Matching powers in a factorization for a well with exponential walls

(a) A particle on the line has H = −d²/dx² + V with V = (1/4)e^(−2x) − 2e^(−x) + e^x + (1/4)e^(2x) (ħ²/2m = 1). E₀ is its lowest energy. Choose the factorization so as to cancel as much of V as possible. Does it give E₀ exactly?
(b) As in (a), with V = (1/4)e^(−2x) − 2e^(−x) + 6e^x + 9e^(2x).

Bounds are rounded outwards (lower ones down, upper ones up). Percentages come from the rounded numbers as printed.

(a) Put y = e^(−x) > 0, so that y′ = −y and V = y²/4 − 2y + 1/y + 1/(4y²).

For real W(x), integrating ‖ψ′ + Wψ‖² by parts gives H = A†A + U, with A = d/dx + W and U = V + W′ − W². As A†A ≥ 0, E₀ ≥ inf U, and a number lies under U if the difference can be written with no negative term. Take W = ay + b + k/y, and cancel the coefficients in U of
  y²: 1/4 − a² = 0, take a = −1/2
  y: −2ab − a − 2 = b − 3/2 = 0, so b = 3/2
  1/y²: 1/4 − k² = 0, take k = 1/2

With W = −y/2 + 3/2 + 1/(2y),
  W′ = y/2 + 1/(2y) and W² = y²/4 − 3y/2 + 7/4 + 3/(2y) + 1/(4y²)
  U = −7/4
is constant. A annihilates χ = exp(−∫W), and W runs from −∞ to ∞, so χ decays at both ends. So E₀ = −7/4 exactly.

For comparison: take ψ = φ = y² e^(−3y/5), so that ψ′/φ = 3y/5 − 2. Averaging over the normalized φ², ⟨yⁿ⁺¹⟩/⟨yⁿ⟩ = 5(n + 4)/6, so ⟨1/y²⟩ = 6/25, ⟨1/y⟩ = 2/5, ⟨y⟩ = 10/3 and ⟨y²⟩ = 125/9. Then
  kinetic = ⟨9y²/25 − 12y/5 + 4⟩ = 5 − 8 + 4 = 1
  potential = ⟨y²/4 − 2y + 1/y + 1/(4y²)⟩ = 125/36 − 20/3 + 2/5 + 3/50 = −2461/900
and E₀ ≤ 1 − 2461/900 = −1561/900 < −1.7344. That is too high by 0.78% of the zero-point energy (1.99).

(b) Put y = e^(−x) > 0, so that y′ = −y and V = y²/4 − 2y + 6/y + 9/y².

Take W = ay + b + k/y, and cancel the coefficients in U of
  y²: 1/4 − a² = 0, take a = −1/2
  y: −2ab − a − 2 = b − 3/2 = 0, so b = 3/2
  1/y²: 9 − k² = 0, take k = 3

With W = −y/2 + 3/2 + 3/y,
  W′ = y/2 + 3/y and W² = y²/4 − 3y/2 − 3/4 + 9/y + 9/y²
  U = 3/4
is constant. A annihilates χ = exp(−∫W), and W runs from −∞ to ∞, so χ decays at both ends. So E₀ = 3/4 exactly.

For comparison: take ψ = φ = y³ e^(−2y/3), so that ψ′/φ = 2y/3 − 3. Averaging over the normalized φ², ⟨yⁿ⁺¹⟩/⟨yⁿ⟩ = 3(n + 6)/4, so ⟨1/y²⟩ = 4/45, ⟨1/y⟩ = 4/15, ⟨y⟩ = 9/2 and ⟨y²⟩ = 189/8. Then
  kinetic = ⟨4y²/9 − 4y + 9⟩ = 21/2 − 18 + 9 = 3/2
  potential = ⟨y²/4 − 2y + 6/y + 9/y²⟩ = 189/32 − 9 + 8/5 + 4/5 = −111/160
and E₀ ≤ 3/2 − 111/160 = 129/160 < 0.807. That is too high by 1.9% of the zero-point energy (2.95).